The best shape of cluster for the Kondo–Heisenberg model on the face-centred cubic lattice at n = 13/8

Spin-½ electrons move on an infinite three-dimensional lattice. Each site i also has a localized spin ½, labelled i′. The bond vectors, in the lattice basis, are (1,0,0), (0,1,0), (0,0,1), (1,0,−1), (1,−1,0), (0,1,−1). Each site has twelve bonds.

  H = Σ_bonds [−t T_ij + J′ S_i′·S_j′] + Σ_sites J_K S_i·S_i′,

with T_ij = Σ_σ (c†_iσ c_jσ + h.c.), n_i = n_i↑ + n_i↓ and S_i the spin at i. Here t = 1, J′ = 2 and J_K = −2. There are n = 13/8 electrons per site, and e is the ground-state energy per site.

Which of these clusters of five sites gives the highest lower bound on e? Sites are named by position, so 100 is the site at (1,0,0).
  (a) 021 110 111 112 201
  (b) 001 002 010 011 100
  (c) 001 002 010 011 101
  (d) 010 011 100 101 110

Bounds are rounded outwards (lower ones down, upper ones up), and a tiny safety margin can shift even round values. Gaps come from the printed numbers.

Averaging a ground state over the lattice's symmetries keeps its energy and gives equivalent terms equal means. So if a cluster operator h has the same total coefficient, for each type of term, as one cell of H − μ Σ n_i, then e − 1.625μ = ⟨h⟩, which is at least the lowest level λ of h over all sectors of particle number and Sᶻ. Each bound has its own best μ, and a cluster's means refer to a mixture of the lowest states of h with the right density. A cell has six bonds, so with the sites numbered as listed, equal weights are:
cluster | bonds | shape | weight of a bond | of a site
(a) | 13 23 34 35 | star | 3/2 | 1/5
(b) | 12 13 14 15 24 34 35 | three triangles | 6/7 | 1/5
(c) | 12 13 14 15 24 25 34 45 | five triangles | 3/4 | 1/5
(d) | 12 13 15 24 25 34 35 45 | four triangles | 3/4 | 1/5

Upper bounds come from trial states. Uncorrelated sites, filled at random so as to minimize just the on-site terms, have energy −0.1875. A Fermi sea among frozen local spins (hardly any net spin) gives e ≤ −2.3689. Separate rods holding 5/12 of the bonds, in matrix-product states of bond dimension 50, give e ≤ −1.9642. A gap is the distance from a lower bound to −2.3689, relative to the energy −0.1875 + 2.3689 = 2.1814 gained over the uncorrelated sites.

Each bound is at its best μ. N lists the particle numbers in one optimal mixture, with uncertified probabilities.
cluster | equal weights | optimized weights | gap | N | seconds
(a) | −10.1337 | −9.0095 | 304% | 8 (0.875), 9 (0.125) | 1
(b) | −5.9734 | −5.2978 | 134% | 8 (0.875), 9 (0.125) | 2
(c) | −5.3807 | −4.2551 | 86% | 7 (0.05), 8 (0.78), 9 (0.17) | 2
(d) | −5.8328 | −5.2942 | 134% | 8 (0.875), 9 (0.125) | 1

Cluster (c) is best either way. Here a cluster with more bonds always gives the better optimized bound. Reweighting helps (c) most, by 1.1256.

The weights of (a), at μ = 12.02, round to
  h = −6(T_13 + T_23 + T_34 + T_35)/4 − 0.8(S_1·S_1′ + S_2·S_2′ + S_4·S_4′ + S_5·S_5′)/4 − 1.2 S_3·S_3′ + 12(S_1′·S_3′ + S_2′·S_3′ + S_3′·S_4′ + S_3′·S_5′)/4 − 6.01(n_1 + n_2 + n_4 + n_5)/4 − 6.01 n_3.
With 0, 1, 2, … electrons the lowest levels are about −4.50, −12.24, −19.53, −21.07, −22.62, −24.17, −25.63, −27.08, −28.542, −28.542, −28.540. The proved minimum gives e ≥ −28.5421 + 12.02 × 1.625 = −9.0096. A separate certificate, not shown, has less rounded coefficients, and its own minimum over all particle numbers gives −9.0095.

The weights of (d), at μ = 5.96, round to
  h = −2.01(T_12 + T_13 + T_24 + T_34)/4 − 3.99(T_15 + T_25 + T_35 + T_45)/4 − 1.6(S_1·S_1′ + S_2·S_2′ + S_3·S_3′ + S_4·S_4′)/4 − 0.4 S_5·S_5′ + 4.45(S_1′·S_2′ + S_1′·S_3′ + S_2′·S_4′ + S_3′·S_4′)/4 + 7.55(S_1′·S_5′ + S_2′·S_5′ + S_3′·S_5′ + S_4′·S_5′)/4 − 3.94(n_1 + n_2 + n_3 + n_4)/4 − 2.02 n_5.
The levels are about −3.00, −7.01, −11.01, −12.04, −13.06, −14.01, −14.959, −14.978, −14.984, −14.982, −14.92. The proved minimum gives e ≥ −14.9845 + 5.96 × 1.625 = −5.2995. A separate certificate with less rounded coefficients gives −5.2942.

For (c), at μ = 4.26, h is the sum over rows of the coefficient times the average of the operators.
operators | equal share | mean at equal shares (uncertified) | optimized coefficient, rounded
T_ij, total −6:
  T_12, T_15, T_24, T_45 | 1/2 | 0.62 | −4.03
  T_13, T_34 | 1/4 | 0.98 | 0
  T_14 | 1/8 | −0.82 | −0.98
  T_25 | 1/8 | −0.46 | −0.99
S_i·S_i′, total −2:
  S_1·S_1′, S_4·S_4′ | 2/5 | 0.01 | −0.6
  S_2·S_2′, S_5·S_5′ | 2/5 | 0.01 | −1.39
  S_3·S_3′ | 1/5 | 0.02 | −0.01
S_i′·S_j′, total 12:
  S_1′·S_2′, S_1′·S_5′, S_2′·S_4′, S_4′·S_5′ | 1/2 | −0.42 | 5.79
  S_1′·S_3′, S_3′·S_4′ | 1/4 | −0.42 | 2.67
  S_1′·S_4′ | 1/8 | 0.25 | 1.93
  S_2′·S_5′ | 1/8 | 0.25 | 1.61
n_i, total −4.26:
  n_1, n_4 | 2/5 | 1.59 | −2.08
  n_2, n_5 | 2/5 | 1.77 | −2.18
  n_3 | 1/5 | 1.42 | 0
The levels are about −2.66, −6.75, −10.80, −11.00, −11.12, −11.173, −11.179, −11.181, −11.179, −11.178, −11.175. The proved minimum gives e ≥ −11.1806 + 4.26 × 1.625 = −4.2581. A separate certificate with less rounded coefficients gives −4.2551. Equal weights let ⟨T_13⟩ exceed ⟨T_14⟩ by 1.80, and the optimum brings both to about 0.25.

The gap 1.8862 of (c) splits among the terms of H by the difference of their uncertified means:
term | coefficient per site | mean in the bound | in the best trial state | part of the gap
T_ij | −6 | 0.2499 | 0.2187 | 0.187
S_i·S_i′ | −2 | 0.0651 | 0.0285 | 0.073
S_i′·S_j′ | 12 | −0.2188 | −0.0833 | 1.626

Two shapes can share H, each adding its own λ. Pairing (c) with (d) gains nothing at this precision. No other pair was tried.

Result: −4.2551 ≤ e ≤ −2.3689, a gap of 86%. The lower bound comes from the separate certificate for cluster (c).

With J_K and J′ set to zero, the optimized bounds become (a) −4.5001, (b) −2.2501, (c) −1.5001 and (d) −2.2501, so the lead is unchanged.